3-state Potts model on the rhombohedral lattice of chains, with J₁, J₂, J₃, J₄ and J₆

The infinite rhombohedral lattice of chains consists of the integer points (x, y, z) with x − y ≡ z mod 3, with metric R² = 10x² + 10xy + 10y² + z². Each site has one of 3 colours s, and H = Σ J δ(sᵢ, sⱼ), counting each pair once, with couplings labelled by symmetry class.

class | R² | example | pairs per site
1 | 9 | (0,0,0) to (0,0,3) | 1
2 | 11 | (0,0,0) to (1,0,1) | 3
3 | 14 | (0,0,0) to (0,1,2) | 3
4 | 26 | (0,0,0) to (1,0,4) | 3
6 | 35 | (0,0,0) to (0,1,5) | 3

Bound the ground-state energy per site, E₀, for (J₁, J₂, J₃, J₄, J₆) = (4, −4, −3, 1, 1), (8, 7, 1, 3, 1) and (5, −1, 1, 2, 1).

With spatial averages P = ⟨δ(sᵢ, sⱼ)⟩, the energy per site is E = J₁P₁ + 3J₂P₂ + 3J₃P₃ + 3J₄P₄ + 3J₆P₆. An inequality that holds in every state of a small cluster can be averaged over all the cluster's symmetry images. That makes it a linear constraint on these moments in any configuration, periodic or not. Below, a, b, c, … are the values on a cluster's sites, in order, and brackets give the classes of their pairs. Each step adds a constraint that the last optimum violates, and minimizes E again. The steps were picked from a wider search, with the final certificate known.

For (4, −4, −3, 1, 1), E = 4P₁ − 12P₂ − 9P₃ + 3P₄ + 3P₆. Term by term, E ≥ −21 at the moments (P₁, P₂, P₃, P₄, P₆) = (0, 1, 1, 0, 0).
On the triangle a (0,0,0), b (1,0,1), c (0,0,3) [ac in class 1; ab in 2; bc in 3], weights 1, −1, 1 give ⟨Σ N²⟩ = 3 + 2P₁ − 2P₂ − 2P₃ ≥ 1, or L₁ = 1 + P₁ − P₂ − P₃ ≥ 0. Here N is the total weight of the sites of one colour, and 3 integers with a given sum have the least Σ N² when as equal as possible. It was −1 at the last optimum; now linear programming gives E ≥ −17 at (1, 1, 1, 0, 0).
On the triangle a (0,0,−3), b (0,0,0), c (1,0,1) [ab in 1; bc in 2; ac in 4], weights 1, −1, 1 give ⟨Σ N²⟩ = 3 − 2P₁ − 2P₂ + 2P₄ ≥ 1, or L₂ = 1 − P₁ − P₂ + P₄ ≥ 0. It was −1; now E ≥ −14 at (1, 1, 1, 1, 0).
On (1,0,−2), (0,0,0), (0,0,3) [bc in 1; ab in 3; ac in 6], weights 1, −1, 1 give ⟨Σ N²⟩ = 3 − 2P₁ − 2P₃ + 2P₆ ≥ 1, or L₃ = 1 − P₁ − P₃ + P₆ ≥ 0. It was −1; now E ≥ −13 at (1/2, 1, 1/2, 1/2, 0).
On (0,0,0), (1,0,1), (0,1,5) [ab in 2; bc in 4; ac in 6], weights 1, −1, 1 give ⟨Σ N²⟩ = 3 − 2P₂ − 2P₄ + 2P₆ ≥ 1, or L₄ = 1 − P₂ − P₄ + P₆ ≥ 0. It was −1/2; now E ≥ −64/5 at (2/5, 4/5, 3/5, 1/5, 0).
The certificate is E + 64/5 = (41/5)L₁ + (17/5)L₂ + (4/5)L₃ + (2/5)L₄ + (9/5)P₆, in which no term is negative. From above, a search of periodic cells suggests colour 1 where z ≡ 0, 1, 2, 3, 4 mod 10; otherwise colour 2 (10-site cell). Per cell 4 of 10, 24 of 30, 18 of 30, 6 of 30 and 0 of 30 pairs are alike, which matches the optimum, so E₀ = −64/5.
Relative to the ordering energy (a uniformly random configuration’s energy minus this one’s), −11/3 + 64/5 = 137/15, the gap went 90%, 46%, 13%, 2.2%, 0, and dropping one constraint reopens it to 90% (L₁), 19% (L₂), 5.8% (L₃) or 2.2% (L₄). For general couplings the multipliers are (2J₁ − 3J₂ − 6J₃ + 3J₄)/5 on L₁, (3J₃ + 6J₄ − J₁ − 6J₂)/5 on L₂, (3J₂ − 2J₁ − 9J₃ − 3J₄)/5 on L₃, (3J₃ − J₁ − 6J₂ − 9J₄)/5 on L₄ and (3J₁ + 3J₂ + 6J₃ + 12J₄ + 15J₆)/5 on P₆. Varying J₃ alone, the proof holds for −11/3 ≤ J₃ ≤ −23/9.

For (8, 7, 1, 3, 1), E = 8P₁ + 21P₂ + 3P₃ + 9P₄ + 3P₆. With L₁ to L₄, E ≥ 0 at (0, 0, 0, 0, 0).
On the tetrahedron a (0,1,−1), b (0,0,0), c (0,0,3), d (1,0,4) [bc in 1; ab, cd in 2; ac, bd in 4; ad in 6], unit weights give ⟨Σ N²⟩ = 4 + 2P₁ + 4P₂ + 4P₄ + 2P₆ ≥ 4+1+1, or L₅ = −1 + P₁ + 2P₂ + 2P₄ + P₆ ≥ 0. It was −1; now E ≥ 3 at (0, 0, 0, 0, 1).
On the parallelogram a (0,1,−1), b (0,0,0), c (0,1,2), d (0,0,3) [ac, bd in 1; ab, cd in 2; bc in 3; ad in 4], unit weights give ⟨Σ N²⟩ = 4 + 4P₁ + 4P₂ + 2P₃ + 2P₄ ≥ 4+1+1, or L₆ = −1 + 2P₁ + 2P₂ + P₃ + P₄ ≥ 0. It was −1; now E ≥ 11/2 at (1/2, 0, 0, 0, 1/2).
On the tetrahedron a (0,0,0), b (1,0,1), c (0,1,2), d (0,0,3) [ad in 1; ab, bc, cd in 2; ac, bd in 3], unit weights give ⟨Σ N²⟩ = 4 + 2P₁ + 6P₂ + 4P₃ ≥ 4+1+1, or L₇ = −1 + P₁ + 3P₂ + 2P₃ ≥ 0. It was −1/2; now E ≥ 17/3 at (1/3, 0, 1/3, 0, 2/3).
On a (0,1,−1), b (0,0,0), c (1,0,1), d (0,1,2), e (0,0,3) [ad, be in 1; ab, bc, cd, de in 2; ac, bd, ce in 3; ae in 4], unit weights give ⟨Σ N²⟩ = 5 + 4P₁ + 8P₂ + 6P₃ + 2P₄ ≥ 4+4+1, or L₈ = −2 + 2P₁ + 4P₂ + 3P₃ + P₄ ≥ 0. It was −1/3; now E ≥ 23/4 at (1/4, 0, 1/2, 0, 3/4).
The certificate is E − 23/4 = 3L₅ + (9/4)L₆ + (1/4)L₈ + (19/2)P₂ + (1/2)P₄. Take colour 1 where z ≡ 0, 2, 5, 7 mod 12; colour 2 for 4, 6, 9, 11; otherwise colour 3 (12-site cell). Per cell 3 of 12, 0 of 36, 18 of 36, 0 of 36 and 27 of 36 pairs are alike, which matches the optimum, so E₀ = 23/4.
Relative to the ordering energy, 44/3 − 23/4 = 107/12, the gap went 64%, 31%, 2.8%, 0.93%, 0, and dropping one constraint reopens it to 31% (L₅), 8.4% (L₆) or 0.93% (L₈). The simpler choice of colour 1 where z ≡ 0, 2 mod 7; colour 2 for 3, 5; otherwise colour 3 (7-site cell) has moments (1/7, 0, 4/7, 1/7, 4/7), so the certificate's nonzero terms are L₈ = 1/7 and P₄ = 1/7, and it lies (1/4)·(1/7) + (1/2)·(1/7) = 3/28 above the lower bound.

For (5, −1, 1, 2, 1), E = 5P₁ − 3P₂ + 3P₃ + 6P₄ + 3P₆. With L₁ to L₈, E ≥ −3 at (0, 1, 0, 0, 0).
On (0,0,0), (1,0,1), (0,1,2) [ab, bc in 2; ac in 3], weights 1, −1, 1 give ⟨Σ N²⟩ = 3 − 4P₂ + 2P₃ ≥ 1, or L₉ = 1 − 2P₂ + P₃ ≥ 0. It was −1; now E ≥ −3/2 at (0, 1/2, 0, 0, 0).
On the tetrahedron a (1,0,−2), b (0,0,0), c (0,1,2), d (0,0,3) [bd in 1; cd in 2; ab, bc in 3; ac in 4; ad in 6], unit weights give ⟨Σ N²⟩ = 4 + 2P₁ + 2P₂ + 4P₃ + 2P₄ + 2P₆ ≥ 4+1+1, or L₁₀ = −1 + P₁ + P₂ + 2P₃ + P₄ + P₆ ≥ 0. It was −1/2; now E ≥ −6/5 at (0, 3/5, 1/5, 0, 0).
The certificate is E + 6/5 = (9/5)L₉ + (3/5)L₁₀ + (22/5)P₁ + (27/5)P₄ + (12/5)P₆. Take colour 1 where z ≡ 0, 1, 2, 8, 9 mod 15; colour 2 for 5, 6, 7, 13, 14; otherwise colour 3 (15-site cell). Per cell 0 of 15, 27 of 45, 9 of 45, 0 of 45 and 0 of 45 pairs are alike, which matches the optimum, so E₀ = −6/5.
Relative to the ordering energy, 14/3 + 6/5 = 88/15, the gap went 31%, 5.1%, 0, and dropping one constraint reopens it to 31% (L₉) or 5.1% (L₁₀). As P₂ = 3/5 − (2/5)L₉ + (1/5)L₁₀ − (1/5)P₁ − (1/5)P₄ − (1/5)P₆, any configuration within ε of E₀ has 3/5 − (2/9)ε ≤ P₂ ≤ 3/5 + (1/3)ε.

The searches whose results were kept took 0.1 s, with candidate clusters and inequalities already listed.